Ising model on the breathing kagome lattice, with J₁, J₂, J₃, J₄, J₅ and h

The infinite breathing kagome lattice has sites (0,0), (2,0), (0,2), repeated with periods (5,0) and (0,5), with metric R² = x² + xy + y². Each site has a spin σ = ±1, and H = Σ J σᵢσⱼ − Σ h σᵢ, counting each pair once, with couplings labelled by symmetry class.

class | R² | example | pairs per site
1 | 4 | (0,0) to (2,0) | 1
2 | 9 | (−3,0) to (0,0) | 1
3 | 19 | (−3,0) to (0,2) | 2
4 | 25 | (0,0) to (5,0) | 2
5 | 39 | (0,0) to (5,2) | 2

Bound the ground-state energy per site, E₀, for (J₁, J₂, J₃, J₄, J₅, h) = (3, 1, −1, 1, 1, 1), (4, −1, 1, 1, −1, 2), (6, 1, 1, 1, 1, 8), (4, 3, 4, 4, −1, 2), (5, 3, 2, 2, 1, 24) and (5, 1, 2, 1, 2, 3).

With spatial averages M = ⟨σ⟩ and C = ⟨σᵢσⱼ⟩, the energy per site is E = J₁C₁ + J₂C₂ + 2J₃C₃ + 2J₄C₄ + 2J₅C₅ − hM. An inequality that holds in every state of a small cluster can be averaged over all the cluster's symmetry images. That makes it a linear constraint on these moments in any configuration, periodic or not. Below, a, b, c, … are the values on a cluster's sites, in order, and brackets give the classes of their pairs. Each step adds a constraint that the last optimum violates, and minimizes E again. The steps were picked from a wider search, with the final certificate known.

For (3, 1, −1, 1, 1, 1), E = −M + 3C₁ + C₂ − 2C₃ + 2C₄ + 2C₅. Term by term, E ≥ −11 at the moments (M, C₁, C₂, C₃, C₄, C₅) = (1, −1, −1, 1, −1, −1).
On the pair a (0,0), b (5,2) [in class 5], L₁ = ⟨(1−a)(1−b)⟩ = 1 − 2M + C₅ ≥ 0. It was −2 at the last optimum; now linear programming gives E ≥ −10 at (0, −1, −1, 1, −1, −1).
On the straight row a (−3,0), b (0,0), c (2,0) [bc in class 1; ab in 2; ac in 4], ⟨(a+b+c)²⟩ = 3 + 2C₁ + 2C₂ + 2C₄ ≥ 1, as the sum is odd, so L₂ = 1 + C₁ + C₂ + C₄ ≥ 0. It was −2; now E ≥ −8 at (0, −1, 1, 1, −1, −1).
On (0,0), (2,0), (0,2) [all pairs in class 1], (a+b+c)² ≥ 1 gives L₃ = 1 + 3C₁ ≥ 0. It was −2; now E ≥ −20/3 at (0, −1/3, 1/3, 1, −1, −1).
On (0,0), (2,0), (5,2) [ab in 1; bc in 3; ac in 5], (a−b+c)² ≥ 1 gives L₄ = 1 − C₁ − C₃ + C₅ ≥ 0. It was −2/3; now E ≥ −17/3 at (1/3, −1/3, 1/3, 1, −1, −1/3).
On (0,−3), (−5,0), (0,0) [ac in 2; ab in 3; bc in 4], (b+c−a)² ≥ 1 gives L₅ = 1 − C₂ − C₃ + C₄ ≥ 0. It was −4/3; now E ≥ −5 at (1/3, −1/3, −1/3, 1, −1/3, −1/3).
The certificate is E + 5 = (1/2)L₁ + (3/2)L₂ + L₃ + (3/2)L₄ + (1/2)L₅, in which no term is negative. From above, a search of periodic cells suggests σ = −1 only where x − y ≡ 0, 7, 8 mod 15 (9-site cell). Per cell 6 of 9, 6 of 9, 0 of 18, 12 of 18 and 12 of 18 pairs are antiparallel, which matches the optimum, so E₀ = −5.
Relative to the ordering energy (a uniformly random configuration’s energy minus this one’s), 5, the gap went 120%, 100%, 60%, 33%, 13%, 0, and dropping one constraint reopens it to 20% (L₁), 40% (L₂), 40% (L₃), 20% (L₄) or 13% (L₅). For general couplings the multipliers are h/2 on L₁, (J₂ + 2J₄)/2 on L₂, (2J₁ − J₂ − 2J₄ + 4J₅ − h)/6 on L₃, (4J₅ − h)/2 on L₄, (2J₄ − J₂)/2 on L₅ and (J₂ − 4J₃ − 2J₄ − 4J₅ + h)/2 on (1 − C₃). Varying h alone, the proof holds for 1 ≤ h ≤ 4.

For (4, −1, 1, 1, −1, 2), E = −2M + 4C₁ − C₂ + 2C₃ + 2C₄ − 2C₅. With L₁ to L₅, E ≥ −31/3 at (1, −1/3, 1, −1, −1, 1).
On (0,0), (2,0) [in class 1], L₆ = ⟨(1−a)(1−b)⟩ = 1 − 2M + C₁ ≥ 0. It was −4/3; now E ≥ −9 at (1/3, −1/3, 1, −1, −1, 1).
On (0,0), (5,0), (0,2) [ac in 1; bc in 3; ab in 4], (a+b+c)² ≥ 1 gives L₇ = 1 + C₁ + C₃ + C₄ ≥ 0. It was −4/3; now E ≥ −19/3 at (1/3, −1/3, 1, −1, 1/3, 1).
The certificate is E + 19/3 = (1/3)L₃ + L₆ + 2L₇ + (1 − C₂) + 2(1 − C₅). Take σ = −1 only where x − y ≡ 0 mod 3 (9-site cell). Per cell 6 of 9, 0 of 9, 12 of 18, 12 of 18 and 0 of 18 pairs are antiparallel, and the moments are (1/3, −1/3, 1, −1/3, −1/3, 1), so E₀ = −19/3.
Relative to the ordering energy, 19/3, the gap went 63%, 42%, 0, and dropping one constraint reopens it to 11% (L₃), 21% (L₆) or 42% (L₇). The simpler choice of σ = −1 only where y ≡ 0, 7 mod 10 (6-site cell) has moments (0, −1/3, 1, −1/3, −1/3, −1/3), so the certificate's nonzero terms are L₆ = 2/3 and 1 − C₅ = 4/3, and it lies 2/3 + 2·(4/3) = 10/3 above the lower bound.

For (6, 1, 1, 1, 1, 8), E = −8M + 6C₁ + C₂ + 2C₃ + 2C₄ + 2C₅. With L₁ to L₇, E ≥ −23/3 at (1/3, −1/3, −1, −1, 1/3, −1/3).
On (−3,0), (0,0) [in class 2], L₈ = ⟨(1−a)(1−b)⟩ = 1 − 2M + C₂ ≥ 0. It was −2/3; now E ≥ −7 at (1/3, −1/3, −1/3, −1, 1/3, −1/3).
On (5,0), (0,2), (2,5) [all pairs in class 3], (a+b+c)² ≥ 1 gives L₉ = 1 + 3C₃ ≥ 0. It was −2, but (1/3, −1/3, −1/3, −1/3, −1/3, −1/3) still reaches −7.
On a (−3,0), b (0,0), c (2,0), d (0,2) [bc, bd, cd in 1; ab in 2; ad in 3; ac in 4], ⟨(a+b+c+d−1)²⟩ = 5 − 8M + 6C₁ + 2C₂ + 2C₃ + 2C₄ ≥ 1, so L₁₀ = 2 − 4M + 3C₁ + C₂ + C₃ + C₄ ≥ 0. It was −4/3; now E ≥ −17/3 at (1/3, −1/3, 1, −1/3, −1/3, −1/3).
On a (2,−5), b (−5,0), c (0,0), d (0,2) [cd in 1; ac in 3; bc in 4; ab, ad, bd in 5], ⟨(a+b+c+d−1)²⟩ = 5 − 8M + 2C₁ + 2C₃ + 2C₄ + 6C₅ ≥ 1, so L₁₁ = 2 − 4M + C₁ + C₃ + C₄ + 3C₅ ≥ 0. It was −4/3; now E ≥ −43/9 at (1/3, −1/3, 1, −1/3, −1/3, 1/9).
On a (0,0), b (5,0), c (0,2), d (2,5) [ac in 1; bc, bd, cd in 3; ab in 4; ad in 5], ⟨(a+b+c+d−1)²⟩ = 5 − 8M + 2C₁ + 6C₃ + 2C₄ + 2C₅ ≥ 1, so L₁₂ = 2 − 4M + C₁ + 3C₃ + C₄ + C₅ ≥ 0. It was −8/9; now E ≥ −14/3 at (1/3, −1/3, 2/3, 0, −1/3, 0).
The certificate is E + 14/3 = (13/24)L₃ + (1/8)L₅ + (1/4)L₆ + (9/8)L₁₀ + (5/8)L₁₁ + (1/8)L₁₂. Take σ = −1 only at (0,−3), (−3,0), (0,0), (5,5), with periods (10,0), (0,10) (12-site cell). Per cell 8 of 12, 2 of 12, 12 of 24, 16 of 24 and 12 of 24 pairs are antiparallel, which matches the optimum, so E₀ = −14/3.
Relative to the ordering energy, 14/3, the gap went 64%, 50%, 50%, 21%, 2.4%, 0, and dropping one constraint reopens it to 21% (L₃), 2.4% (L₅), 2.4% (L₆), 21% (L₁₀), 21% (L₁₁) or 2.4% (L₁₂). As C₃ = (1/8)L₃ − (1/8)L₅ − (1/4)L₆ − (1/8)L₁₀ − (1/8)L₁₁ + (3/8)L₁₂, any configuration within ε of E₀ has −ε ≤ C₃ ≤ 3ε.

For (4, 3, 4, 4, −1, 2), E = −2M + 4C₁ + 3C₂ + 8C₃ + 8C₄ − 2C₅. With L₁ to L₁₂, E ≥ −13 at (1/3, 1/3, −1/3, −1/3, −1, 1).
On (0,0), (5,0) [in class 4], L₁₃ = ⟨(1−a)(1−b)⟩ = 1 − 2M + C₄ ≥ 0. It was −2/3; now E ≥ −37/3 at (0, 1/3, −1/3, −1/3, −1, 1).
On the sites of L₅, (a+b+c)² ≥ 1 gives L₁₄ = 1 + C₂ + C₃ + C₄ ≥ 0. It was −2/3; now E ≥ −31/3 at (1/5, −1/15, −1/15, −1/3, −3/5, 1).
On (0,0), (5,2), (2,5) [bc in 2; ab, ac in 5], (b+c−a)² ≥ 1 gives L₁₅ = 1 + C₂ − 2C₅ ≥ 0. It was −16/15; now E ≥ −29/3 at (0, 1/3, 1/3, −1/3, −1, 2/3).
On (−5,0), (0,0), (0,2) [bc in 1; ab in 4; ac in 5], (a+b−c)² ≥ 1 gives L₁₆ = 1 − C₁ + C₄ − C₅ ≥ 0. It was −1; now E ≥ −139/15 at (1/5, −1/15, −1/15, −1/3, −3/5, 7/15).
On a (0,−3), b (−3,0), c (2,0), d (0,2) [cd in 1; ab in 2; ac, bd in 3; ad, bc in 4], ⟨(a+b+c+d−1)²⟩ = 5 − 8M + 2C₁ + 2C₂ + 4C₃ + 4C₄ ≥ 1, so L₁₇ = 2 − 4M + C₁ + C₂ + 2C₃ + 2C₄ ≥ 0. It was −4/5; now E ≥ −133/15 at (0, −1/15, −1/15, −1/3, −3/5, 7/15).
On a (0,−3), b (−3,0), c (0,0), d (2,0), e (0,2) [cd, ce, de in 1; ab, ac, bc in 2; ad, be in 3; ae, bd in 4], ⟨(a+b+c+d+e)²⟩ = 5 + 6C₁ + 6C₂ + 4C₃ + 4C₄ ≥ 1, so L₁₈ = 2 + 3C₁ + 3C₂ + 2C₃ + 2C₄ ≥ 0. It was −4/15; now E ≥ −26/3 at (0, 0, 0, −1/3, −2/3, 1/3).
The certificate is E + 26/3 = (13/4)L₇ + (2/3)L₉ + (1/4)L₁₄ + 2L₁₆ + (1/2)L₁₇ + (3/4)L₁₈. Take σ = −1 only where x − y ≡ 0, 2, 7, 10, 13, 18 mod 20 (12-site cell). Per cell 6 of 12, 6 of 12, 16 of 24, 20 of 24 and 8 of 24 pairs are antiparallel, which matches the optimum, so E₀ = −26/3.
Relative to the ordering energy, 26/3, the gap went 50%, 42%, 19%, 12%, 6.9%, 2.3%, 0, and dropping one constraint reopens it to 19% (L₇), 6.4% (L₉), 1.3% (L₁₄), 12% (L₁₆), 3.8% (L₁₇) or 2.3% (L₁₈). For general couplings the multipliers are (J₁ − 3J₂ + 6J₄ + 4J₅ − h)/4 on L₇, (2J₃ − 2J₄ − 2J₅)/3 on L₉, (J₂ + 6J₄ + 12J₅ − 3J₁ − h)/4 on L₁₄, −2J₅ on L₁₆, h/4 on L₁₇ and (J₁ + J₂ − 2J₄ − 4J₅)/4 on L₁₈. Varying J₃ alone, the proof holds for J₃ ≥ 3. Below 3 the structure is beaten by σ = −1 only at (−3,0), (0,0), (0,2), (5,2), (−3,5), (5,5), with periods (10,0), (0,10) (12-site cell), with moments (0, 0, 0, 0, −1, 0).

For (5, 3, 2, 2, 1, 24), E = −24M + 5C₁ + 3C₂ + 4C₃ + 4C₄ + 2C₅. With L₁ to L₁₈, E ≥ −12 at (1/2, 0, 0, 0, 0, 0).
On the sites of L₁₈, ⟨(a+b+c+d+e−2)²⟩ = 9 − 20M + 6C₁ + 6C₂ + 4C₃ + 4C₄ ≥ 1, so L₁₉ = 4 − 10M + 3C₁ + 3C₂ + 2C₃ + 2C₄ ≥ 0. It was −1; now E ≥ −82/7 at (5/7, 3/7, 3/7, −1/7, 3/7, 3/7).
On (−3,0), (0,2) [in class 3], L₂₀ = ⟨(1−a)(1−b)⟩ = 1 − 2M + C₃ ≥ 0. It was −4/7; now E ≥ −11 at (1/2, 0, 1/3, 0, 0, 0).
On a (2,−5), b (0,−3), c (−5,0), d (−3,0), e (0,0), f (0,2) [ab, cd, ef in 1; bd, be, de in 2; ae, bc, df in 3; ad, bf, ce in 4; ac, af, cf in 5], ⟨(a+b+c+d+e+f−3)²⟩ = 15 − 36M + 6C₁ + 6C₂ + 6C₃ + 6C₄ + 6C₅ ≥ 1, so L₂₁ = 7 − 18M + 3C₁ + 3C₂ + 3C₃ + 3C₄ + 3C₅ ≥ 0. It was −1; now E ≥ −114/11 at (5/11, −1/11, 13/33, −1/11, −1/11, 3/11).
On a (5,−3), b (0,0), c (2,0), d (5,0), e (0,2), f (5,2), g (0,5), add these lines, whose means follow the arrows:
  −3(a + b + c + d + e + f) → −18M
  bc + be + ce + df → 4C₁
  ac + ad + cd − eg → 2C₂
  ab + cf + de + fg → 4C₃
  ae + af + bd → 3C₄
  bf → C₅
Over 2⁷ states the least sum is −8, so L₂₂ = 8 − 18M + 4C₁ + 2C₂ + 4C₃ + 3C₄ + C₅ ≥ 0. It was −4/33; now E ≥ −31/3 at (1/2, 0, 1/3, 0, 0, 1/3).
The certificate is E + 31/3 = (3/2)L₆ + L₁₃ + (1/4)L₁₉ + (3/4)L₂₀ + (7/12)L₂₁ + (1/4)L₂₂. Take σ = −1 only at (0,−13), (5,−5), (−3,0), (0,0), (7,0), (7,5), (−5,7), (0,7), (0,10), with periods (10,10), (−10,20) (36-site cell). Per cell 18 of 36, 12 of 36, 36 of 72, 36 of 72 and 24 of 72 pairs are antiparallel, which matches the optimum, so E₀ = −31/3.
Relative to the ordering energy, 31/3, the gap went 16%, 13%, 6.5%, 0.29%, 0, and dropping one constraint reopens it to 9.7% (L₆), 3.2% (L₁₃), 1.1% (L₁₉), 1.1% (L₂₀), 4.5% (L₂₁) or 0.29% (L₂₂). The simpler choice of σ = −1 only where y ≡ 2 mod 10 (6-site cell) has moments (2/3, 1/3, 1/3, 1/3, 1/3, 1/3), so the certificate's nonzero terms are L₁₉ = 2/3 and L₂₂ = 2/3, and it lies (1/4)·(2/3) + (1/4)·(2/3) = 1/3 above the lower bound.

For (5, 1, 2, 1, 2, 3), E = −3M + 5C₁ + C₂ + 4C₃ + 2C₄ + 4C₅. With L₁ to L₂₂, E ≥ −109/18 at (−1/2, −1/3, 1/9, −1/3, −1/3, −1).
On (2,−5), (−5,0), (0,2) [all pairs in class 5], (a+b+c)² ≥ 1 gives L₂₃ = 1 + 3C₅ ≥ 0. It was −2; now E ≥ −44/9 at (0, −1/3, 1/9, −1/3, −1/3, −1/3).
On a (2,−5), b (5,−5), c (7,−5), d (0,−3), e (5,−3), f (0,0), g (2,0), k (5,0), l (7,0), m (0,2), o (5,2), p (0,5), r (2,5), add:
  −(a + d + p + r) − 2(b + c + e + g + k + l + o) − 3(f + m) → −24M
  5(ce + kl) + 3(bc + be + fg + gm + ko + lo) + 2fm → 30C₁
  2(eg + ek + gk) → 6C₂
  4(ef + km) + 3(bg + go) + 2(af + bd + ck + el + mr + op) + ae + dg + gp + kr → 30C₃
  2(bk + cg + eo + gl) + ac + dm + em + fk + fp + lr → 14C₄
  5(cf + lm) + 4(bm + fo) + 3(bl + co) + am + cd + fr + lp → 28C₅
Over 2¹³ states the least sum is −28, so L₂₄ = 14 − 12M + 15C₁ + 3C₂ + 15C₃ + 7C₄ + 14C₅ ≥ 0. It was −8/3; now E ≥ −38/9 at (0, −1/3, 1/9, 0, −2/3, −1/3).
On a cluster of 18 sites, optimized weights (not listed), checked on all 2¹⁸ states, give L₂₅ = 23 − 18M + 27C₁ + 9C₂ + 21C₃ + 15C₄ + 27C₅ ≥ 0. It was −4; now E ≥ −37/9 at (2/9, −1/3, −4/9, −1/3, 2/3, −1/3).
The certificate is E + 37/9 = (1/3)L₃ + (1/9)L₉ + (1/18)L₂₃ + (1/6)L₂₄ + (1/18)L₂₅. Take σ = −1 only where x − y ≡ 2, 3, 7, 8, 13, 18, 22, 27 mod 30 (18-site cell). Per cell 12 of 18, 10 of 18, 24 of 36, 12 of 36 and 24 of 36 pairs are antiparallel, and the moments are (1/9, −1/3, −1/9, −1/3, 1/3, −1/3), so E₀ = −37/9.
Relative to the ordering energy, 37/9, the gap went 47%, 19%, 2.7%, 0, and dropping one constraint reopens it to 16% (L₃), 2.7% (L₉), 2.7% (L₂₃), 2.7% (L₂₄) or 2.7% (L₂₅). The simpler choice of σ = −1 only where y ≡ 0, 7 mod 10 (6-site cell) has moments (0, −1/3, 1, −1/3, −1/3, −1/3), so the certificate's nonzero term is L₂₅ = 2, and it lies (1/18)·2 = 1/9 above the lower bound.

The searches whose results were kept took 2 s.